Delsarte–Yudin bounds for 17 particles on the sphere S² with the dome-shaped repulsion max(0, 1 − (r/1.7)²)²

N = 17 classical particles lie on the unit sphere in ℝ³, and r is the chord between two. The energy E sums max(0, 1 − (r/1.7)²)² over all 136 pairs, and E₀ is its minimum. Particles may coincide.

Bounds are rounded outwards (lower ones down, upper ones up). Gaps and the slack on the trial come from the printed bounds.

Write max(0, 1 − (r/1.7)²)² as f(t), with t = x·y = 1 − r²/2. The zonal polynomials of S² are P₁ = t, P₂ = (3t² − 1)/2, P₃ = (5t³ − 3t)/2, P₄ = (35t⁴ − 30t² + 3)/8, P₅ = (63t⁵ − 70t³ + 15t)/8, … By the addition theorem, each structure factor S_k = 1 + (2/17) Σ_pairs P_k(t) is a sum of squares. For h = Σ c_k P_k,
E = 144.5 c₀ − 8.5 h(1) + Σ_pairs (f − h) + 8.5 Σ_(k≥1) c_k S_k,
so E₀ ≥ 144.5 c₀ − 8.5 h(1) if h ≤ f and c₁, c₂, … ≥ 0. Numerically f = 0.241 + 0.461 P₁ + 0.276 P₂ + 0.0360 P₃ − 0.0206 P₄ + 0.00554 P₅ + 0.00306 P₆ + … The negative P₄ term rules out h = f.

Linear programs find h, and interval arithmetic proves h ≤ f. The dual optimum (uncertified) gives a particle w partners at each contact point t, and its first negative S_k shows the least degree worth trying next.
degree | t (w) with w ≥ 0.01 | f(t) | lower bound | next S_k ≤ −0.002 (k ≤ 30) | seconds
1 | −0.063 (16) | 0.07 | 9.5 | S₂ = −6.9 | 0.03
2 | −1 (3.9), 0.244 (12.1) | 0, 0.227 | 23.32 | S₃ = −6.9 | 0.04
3 | −1 (2.8), 0 (11.3), 1 (1.8) | 0, 0.095, 1 | 24.719 | – | 0.03

The best of 300 descents puts the particles on 6 sites, to within r = 0.02: 5 sites holding 3 and 1 site holding 2. Pairs of sites lie at t = −1 (×1), −0.993 (×2), −0.058 (×4), 0.003 (×4), 0.058 (×4). Its S_k start 0.0055, 0.052, 0.24, 9.7, 0.14, 2.0. Its verified energy gives 24.719 ≤ E₀ ≤ 24.957. Random positions average 32.753, so the correlation energy (the amount that the upper bound saves) is 7.796. Relative to the correlation energy, the gap is 198% at degree 1, 21% at 2 and 3.1% at 3.

A short certificate is exactly
h = 0.2298 + 0.47 P₁ + 0.27 P₂ + 0.03 P₃,
with h ≤ f proved on 11 subintervals. It has h(1) = 0.9998 against f(1) = 1, so E₀ ≥ 24.707. Its slack on the trial is 0.250. From unrounded values, the S_k supply 81.8% of that, including S₁ (8.8%), S₂ (48.0%) and S₃ (25.0%). The table shares out the rest, assigning the trial's pairs to the nearest local minimum of f − h.
t | P₁, P₂, P₃ | f | h | pairs | share of slack
−1 | −1, 1, −1 | 0 | −0.0002 | 24 | 9.6%
−0.008 | −0.008, −0.5, 0.012 | 0.0915 | 0.0914 | 96 | 7.3%
1 | 1, 1, 1 | 1.0000 | 0.9998 | 16 | 1.3%

The same h gives E₀ ≥ 0.1149N² − 0.4999N for every N.
N | lower | trial's sites × occupancy | upper
15 | 18.354 | 3×3 + 3×2 | 18.720
16 | 21.416 | 4×3 + 2×2 | 21.780
17 | 24.707 | 5×3 + 1×2 | 24.957
18 | 28.2294 | 6×3 | 28.2426
19 | 31.980 | 1×4 + 5×3 | 32.263

Must particles come close? If all pairs have r ≥ r₀, h ≤ f is only needed there, and degree 30 gives E ≥ 24.744 for r₀ = 0.1, E ≥ 24.830 for r₀ = 0.2 and E ≥ 24.984 for r₀ = 0.3. The last exceeds the upper bound, so every ground state has a pair with r < 0.3.